Casimir bounds for Fe₄ as a sulfide-bridged chain

Sites 1, 4 are Fe²⁺ (s = 2); sites 2, 3 are Fe³⁺ (s = 5/2). H = Σ J Sᵢ·Sⱼ over 3 bonds (model values, cm⁻¹):
J = 400 on 2–3
J = 150 on 1–2, 3–4
Bound E₀, the lowest of its 900 energies, by splitting H into solvable pieces.

Bounds are rounded outwards (lower ones down, upper ones up). Gaps, the slack and its shares come from the printed numbers.

If H is a sum of pieces, E₀ is at least the sum of their lowest eigenvalues. S(A) sums the spins on the sites A, so S(A)² = Σ s(s+1) + 2Σ Sᵢ·Sⱼ. Two such spins of sizes a and b, coupled to c (written a ⊗ b → c), have S(A)·S(B) = [c(c+1) − a(a+1) − b(b+1)]/2. Images are under (1 4)(2 3).

Minimizing each bond, E₀ ≥ −2×150×2×(5/2 + 1) − 400×(5/2)×(5/2 + 1) = −5600. That would need S₂·S(1,3) = −7 − 8.75 = −15.75, below its minimum −13.75.

A star is a site with some of its neighbours. A linear program shares the couplings among stars:
  150 S₂·S(1,3) ≥ −150×(5/2)×(9/2 + 1) = −2062.5; likewise S₃·S(2,4)
  100 S₂·S₃ ≥ −100×(5/2)×(5/2 + 1) = −875
Pairs in several pieces get their full J: 2×150 + 100 = 400 on 2–3 (and pairs equivalent by symmetry). So E₀ ≥ −2×2062.5 − 875 = −5000.

Any state's mean energy bounds E₀ from above. A collinear state with 2, 4 down satisfies every bond and gives −2500 − 2×750 = −4000. In a coupled state Sᵢ acts as gᵢS(A) (projection theorem), with g = 1 at first. Joining A to B adds the energy K times the product S(A)·S(B), where K = Σ J gᵢgⱼ over the bonds between them:
  Align S(1,3) to 9/2: g = 4/9 for s = 2 and 5/9 for s = 5/2.
  Align S(2,4) to 9/2: g = 4/9 for s = 2 and 5/9 for s = 5/2.
  S(1,3) with S(2,4), 9/2 ⊗ 9/2 → 0: product (0 − 24.75 − 24.75)/2 = −24.75, K = 2×150×(4/9)×(5/9) + 400×(5/9)×(5/9) = 16000/81, energy −44000/9.
So E₀ ≤ −44000/9, with S = 0.

method | certified E₀ | relative gap to −4898.76
3 bonds | ≥ −5600.0 | 14%
+ 2 stars | ≥ −5000.0 | 2.1%
+ mixtures of S(A)², S(B)², S(A)·S(B) (<0.1 s) | ≥ −5000.0 | 2.1%
SDP, ⟨O†O⟩ ≥ 0 for O linear in the spins (4 moments, <0.1 s) | ≥ −5673.8 | 16%
SDP, O quadratic (17 moments, <0.1 s) | ≥ −4899.46 | 0.014%
collinear | ≤ −4000.0 | 18%
coupled | ≤ −4888.8 | 0.20%
diagonalization (blocks ≤ 20, <0.1 s) | −4898.77 to −4898.76 | 0

Uncertified ⟨Sᵢ·Sⱼ⟩, averaged over images, in the ground state (coupled state in brackets): −5.90 (−6.11) on 1–2, −7.82 (−7.64) on 2–3. The last split's slack, −4898.76 + 5000 = 101.24, divides among its pieces by how far their means in that state (from unrounded correlations) exceed their minima:
piece | mean | minimum | share with images
100 S₂·S₃ | −782.3 | −875 | 92%
150 S₂·S(1,3) | −2058.2 | −2062.5 | 8%

Diagonalization finds S = 0 for the ground state. It puts other total spins, led by 1, above −4822.1, so at least 76.66 cm⁻¹ higher.